Ground-space overlaps and the gap of a 5-state chain with a matrix-product ground state

On an infinite chain with the states |0⟩, |1⟩, |2⟩, |3⟩, |4⟩, Ω has amplitudes ⋯A(s₁)A(s₂)⋯, where
A(0) = [[0,0,1], [0,0,1], [1,1,0]]
A(1) = [[1,−1,0], [1,1,0], [0,0,1]]
A(2) = [[0,1,0], [−1,1,0], [0,0,1]]
A(3) = [[1,0,0], [−1,−1,0], [0,0,−1]]
A(4) = [[0,0,1], [0,0,1], [1,−1,0]]
In H = Σhᵢ, each h projects 2 adjacent sites on the kernel of their density matrix in Ω. Bound the bulk gap Δ.

All bounds are rounded outwards (lower ones down, upper ones up). Percentages come from the printed bounds.

The entries of A(s₁)A(s₂) give the 2-site states that occur in Ω:
(1,1): |00⟩ + |04⟩ + |12⟩ + 2|13⟩ + |21⟩ − |22⟩ − |23⟩ + |31⟩ + |33⟩ + |40⟩ + |44⟩
(1,2): |00⟩ − |04⟩ − 2|11⟩ + |13⟩ + |21⟩ + |22⟩ − |23⟩ − |31⟩ + |32⟩ + |40⟩ − |44⟩
(1,3): |01⟩ + |02⟩ − |03⟩ + |20⟩ + |24⟩ + |30⟩ + |34⟩ + |41⟩ + |42⟩ − |43⟩
(2,1): |00⟩ + |04⟩ + 2|11⟩ − |12⟩ − |22⟩ − 2|23⟩ − 2|31⟩ + |32⟩ + |40⟩ + |44⟩
(2,2): |00⟩ − |04⟩ + 2|12⟩ − |13⟩ + 2|21⟩ − |23⟩ − 2|32⟩ + |33⟩ + |40⟩ − |44⟩
(2,3): |01⟩ + |02⟩ − |03⟩ + 2|10⟩ + 2|14⟩ − 2|30⟩ − 2|34⟩ + |41⟩ + |42⟩ − |43⟩
(3,1): 2|01⟩ − |02⟩ + |10⟩ + |14⟩ + |20⟩ + |24⟩ − |30⟩ − |34⟩ + |42⟩ + 2|43⟩
(3,2): 2|02⟩ − |03⟩ + |10⟩ − |14⟩ + |20⟩ − |24⟩ − |30⟩ + |34⟩ − 2|41⟩ + |43⟩
(3,3): 2|00⟩ + 2|04⟩ + |11⟩ + |12⟩ − |13⟩ + |21⟩ + |22⟩ − |23⟩ − |31⟩ − |32⟩ + |33⟩
They span 9 of 25 dimensions. Products of length 2 span all 3×3 matrices and 3 sites have exactly 9 zero-energy states. So on any longer stretch those differ only by their end indices, and Ω is the infinite chain's only one.

Lower bounds. Let εₘ be the least nonzero level of m consecutive terms with open ends. Terms more than 1 apart commute, so their products are ≥ 0, and ‖h‖ ≤ 1. Squaring the block and adding its translates, as Knabe did, then gives Δ ≥ (mεₘ − 1)/(m − 1), which no length below makes positive. A semidefinite program also looks for a γ for which H² − γH splits into positive m-term pieces and positive distant products, so Δ ≥ γ.
m | largest matrix | εₘ ≥ | unknowns in the program | γ | seconds
2 | 63 | 0.1037 | 72 | fails (≈ −0.44) | 0.05
3 | 313 | 0.1049 | – | not run | 0.07

The transfer map E(X) = ΣA(s)XA(s)ᵀ is [[2,−1,−1,2,2], [0,0,−2,0,2], [0,−2,0,0,2], [3,1,1,3,2], [2,0,0,2,3]] on X₁₁,X₁₂,X₂₁,X₂₂,X₃₃ and [[0,0,2,0], [1,3,2,0], [2,0,0,0], [2,0,1,3]] on X₁₃,X₂₃,X₃₁,X₃₂. From (x + 2)²x(x − 1)(x − 2)²(x − 3)²(x − 7) = 0 its top eigenvalue is λ = 7, with left eigenvector L = diag(1, 1, 1) and right R = [[50,14,0], [14,76,0], [0,0,63]]. The next in modulus is 3, so the correlation length is 1.18.

Inner products of n-site ground states are entries of Eⁿ, here block by block:
E²: [[14,2,2,14,10], [4,4,0,4,2], [4,0,4,4,2], [19,−2,−2,19,22], [16,0,0,16,17]]; [[4,0,0,0], [7,9,8,0], [0,0,4,0], [8,0,7,9]]
E³: [[90,−4,−4,90,94], [24,0,−8,24,30], [24,−8,0,24,30], [139,4,4,139,134], [114,0,0,114,115]]; [[0,0,8,0], [25,27,32,0], [8,0,0,0], [32,0,25,27]]
They fix δ = ‖G_XY G_YZ − G_XYZ‖, where G projects on the zero-energy states of adjacent stretches X, Y, Z. Following Fannes, Nachtergaele and Werner, cover the chain by blocks XY of m terms, s = |X| = |Z| sites apart. Each is at least εₘ(1 − G), and those projectors add up to an operator with gap at least 1 − 2δ. Averaging over the s placements gives Δ ≥ (s/m)εₘ(1 − 2δ):
2+1+2 sites: δ ≤ 0.718, no bound
2+2+2 sites: δ ≤ 0.357, Δ ≥ (2/3)·0.1049·0.286 ≥ 0.0200
Nachtergaele's martingale method instead sorts an excitation by the leftmost site Z at which it leaves the ground space. If YZ has n sites and m terms, X is infinite and δ√n < 1, then Δ ≥ εₘ(1 − δ√n)²/m:
∞+2+1 sites: δ ≤ 0.391, δ√3 ≤ 0.678, Δ ≥ 0.1037·0.322²/2 ≥ 0.00537
∞+3+1 sites: δ ≤ 0.192, δ√4 ≤ 0.384, Δ ≥ 0.1049·0.616²/3 ≥ 0.0132

One site has density matrix [[280,0,0,0,100], [0,315,27,−181,0], [0,27,237,−75,0], [0,−181,−75,267,0], [100,0,0,0,224]]/1323. A single mode Σₓe^(ikx)(Oₓ − ⟨O⟩)Ω is orthogonal to Ω, so Δ is at most its energy f/S, where f and S are the Fourier sums over all x of ⟨O₀†HOₓ⟩ and of the connected Cₓ = ⟨O₀†Oₓ⟩. Cₓ and S come from unrounded values. The 9 best distinct bounds from the |s⟩⟨t|, with k the best multiple of π/2 or π/3 for each O:
O | ⟨O⟩ | C₀, C₁, C₂ | f | k | S | Δ ≤
|0⟩⟨2| | 0 | 79/441, 179/9261, 0.0170 | 0.2101 + 0.006743 cos k | 0 | 0.2937 | 0.739
|0⟩⟨3| | 0 | 89/441, 17/1029, 86/7203 | 0.23323 − 0.017172 cos k | 0 | 464/1701 | 0.793
|1⟩⟨0| | 0 | 40/189, 254/9261, 0.00901 | 0.2355 − 0.002963 cos k | 0 | 0.3002 | 0.775
|1⟩⟨2| | 1/49 | 0.179, 0.0431, 0.0112 | 0.1687 + 0.007777 cos k | 0 | 0.2951 | 0.599
|1⟩⟨4| | 0 | 32/189, 250/9261, 0.00574 | 0.169 + 0.00494 cos k | 0 | 0.232 | 0.750
|2⟩⟨0| | 0 | 40/189, 179/9261, 0.0170 | 0.242 − 0.00662 cos k | 0 | 0.326 | 0.723
|2⟩⟨1| | 1/49 | 0.238, 0.0431, 0.0112 | 0.290 + 0.00941 cos k | 0 | 0.354 | 0.846
|2⟩⟨4| | 0 | 32/189, 11/1029, 0.0114 | 0.1860 − 0.001472 cos k | 0 | 0.2252 | 0.820
|4⟩⟨2| | 0 | 79/441, 11/1029, 0.0114 | 0.16198 − 0.0092198 cos k | 0 | 0.23504 | 0.650
Optimizing a plane wave of one tensor that replaces the A's on 1, 2, 3 sites (36, 180, 900 parameters, 4 s) gives Δ ≤ 0.0961, 0.0838, 0.0827 at k = 0.

So 0.0200 ≤ Δ ≤ 0.0827, a width of 76% of the upper bound. Overlapping blocks reach 24% of the upper bound, and the martingale method 16%.